First hole band in a continuum model of twisted bilayer MoTe₂ at 2.5°

Take a moiré period of 8.1 nm and a mass of 0.6 mₑ, rounded so that a wave p = (h, j), in reciprocal vectors 60° apart, costs 51|p|² = 51(h² + hj + j²) meV. Summing over g = (1, 0), (−1, 1), (0, −1), and with illustrative couplings, one valley's holes see −30 Σ cos(g·r + 50°) in layer 1 and −30 Σ cos(g·r − 50°) in layer 2. Tunnelling out of layer 2 multiplies by −9 Σ exp(iq·r), over q = (−1/3, −1/3), (2/3, −1/3), (−1/3, 2/3). Bloch vector k has p = k + G + K in layer 1 and k + G − K in layer 2, with K = (1/3, 1/3). G is any reciprocal vector. With bands E₁(k) ≤ E₂(k) ≤ …, bound the first one's width W and the gap Δ = min E₂ − max E₁, and test whether the band is topological.

Bounds not marked as approximate are rounded outwards (lower ones down, upper ones up), scaled squared distances up and margins down. Percentages and bounds on W and Δ come from the printed numbers.

The potential is at least −57.9 and the tunnelling at most 27 in norm, so H ≥ 51|p|² − 84.9. Using that on the waves beyond a cutoff, in the Schur complement, gives a lower matrix to set against Ritz's. At Γ and ±K, combine each wave with its turns by 120°, which takes (1, 0) to (−1, 1), and by 240°, weighted by 1, ωᵐ and ω²ᵐ, with ω = exp(2πi/3). H conserves this rotation index m, and the waves with |p|² ≤ 1/3 give these small matrices:

k | m | layer: diagonal entry | size of coupling | lowest level ≤ | with more waves
Γ | 0 | 1: 17 − 30 cos 50° ≈ −2.28; 2: 17 − 30 cos 50° ≈ −2.28 | 18 | −20.28 | [−32.61, −32.60]
Γ | 1 | 1: 17 − 30 cos 170° ≈ 46.544; 2: 17 − 30 cos 170° ≈ 46.544 | 9 | 37.55 | [8.13, 8.14]
Γ | 2 | 1: 17 − 30 cos 290° ≈ 6.74; 2: 17 − 30 cos 290° ≈ 6.74 | 9 | −2.26 | [−6.04, −6.03]
K | 0 | 1: 17 − 30 cos 50° ≈ −2.28; 2: 0 | 9√3 | −16.77 | [−34.42, −34.41]
K | 1 | 1: 17 − 30 cos 290° ≈ 6.74 | – | 6.74 | [−1.26, −1.25]
K | 2 | 1: 17 − 30 cos 170° ≈ 46.544 | – | 46.55 | [11.70, 11.71]

Inversion with the layers swapped gives −K the levels of K, with the same m. In the whole zone |k| ≤ 1/√3, and one lower matrix serves for all levels below 0 if the omitted waves lie higher:

waves | omitted waves at least | upper − lower for E₁ and E₂ at the corners
24 | 51(√(13/3) − 1/√3)² − 84.9 ≈ 31 | up to about 8.5
42 | 51(√(19/3) − 1/√3)² − 84.9 ≈ 107 | up to about 0.22
72 | 51(√(31/3) − 1/√3)² − 84.9 ≈ 270 | up to about 0.0028
108 | 51(√(49/3) − 1/√3)² − 84.9 ≈ 527 | up to about 1.0×10⁻⁵

The symmetry k → −k, the rotations and a mirror with complex conjugation leave 1/12 of the zone, a triangle with corners Γ = (0, 0), M = (1/2, 0) and K = (1/3, 1/3). Cut it into cells, and let μ ≤ E₁ be the lower matrix's least eigenvalue. For any point c, μ − 51|k − c|² is concave in k, so its least value at the corners bounds the whole cell. With rounded entries, four triangles give E₁ ≥ −35.45:

corners | μ there | c | 51 × squared distance to c | least difference
Γ, (1/4, 0), (1/6, 1/6) | −32.61, −33.46, −33.66 | (0.11, 0.1) | 1.69, 0.80, 0.59 | −34.30
(1/6, 1/6), (1/3, 1/12), K | −33.66, −34.04, −34.42 | (0.28, 0.25) | 1.50, 1.11, 0.73 | −35.16
(1/4, 0), M, (1/6, 1/6) | −33.46, −34.22, −33.66 | (0.36, 0.07) | 1.26, 0.75, 1.43 | −35.09
(1/3, 1/12), M, K | −34.04, −34.22, −34.42 | (0.41, 0.17) | 1.03, 1.11, 1.03 | −35.45

From above, freeze each cell's lowest state at its centre. Its energy is convex in k, so the corners prove E₁ ≤ −31.54:

corners | frozen state's energy there
Γ, (1/4, 0), (1/12, 1/12) | −31.54, −32.51, −32.79
(1/12, 1/12), (1/4, 0), (1/6, 1/6) | −32.55, −33.03, −33.27
(1/6, 1/6), M, K | −32.47, −32.79, −33.15
(1/4, 0), M, (1/6, 1/6) | −33.01, −32.96, −32.76

E₂ is bounded from below like E₁, after adding to the lower matrix a large multiple of the projector on the centre's lowest state, which has rank one. Conversely, E₁ ≤ −34.41321 at K, E₁ ≥ −32.60442 at Γ and E₂ ≤ −6.03787 at Γ, so Δ ≤ 26.56655 and W ≥ 1.80879. The slack is the distance to that, as a share of it. Now bisect the worst cell repeatedly, each half keeping its parent's bound if that is better. Here the corner values and distances aren't rounded.

triangles, at most | min E₁ ≥ | max E₁ ≤ | min E₂ ≥ | W ≤ | slack | time
4 | −35.38 | −31.54 | −6.57 | 3.84 | 112% | 0.3 s
16 | −34.465 | −32.600 | −6.039 | 1.865 | 3.1% | 1.5 s
64 | −34.41322 | −32.60441 | −6.03802 | 1.80881 | 0.0011% | 4.4 s

So 1.80879 ≤ W ≤ 1.80881 and 26.56639 ≤ Δ ≤ 26.56655 meV. The band is isolated, with Δ/W ≥ 14, and has m = 0, 0 and 0 at Γ, K and −K. Up to sign, their sum is the Chern number modulo 3, so that is a multiple of 3, perhaps zero.

As the phase varies from its 50°, these are the lowest state's m and the least margin by which it lies below the next:

phase | Γ | K | −K
10° | 0, by 46 | 0, by 45 | 0, by 45
40° | 0, by 36 | 0, by 41 | 0, by 41
70° | 0, by 2.5 | 0, by 12 | 0, by 12
100° | 2, by 5.3 | 0, by 2.5 | 0, by 2.5
130° | 2, by 5.3 | 0, by 1.9 | 0, by 1.9
160° | 2, by 7.6 | 0, by 4.2 | 0, by 4.2

So bands 1 and 2 touch at Γ between 70 and 100°.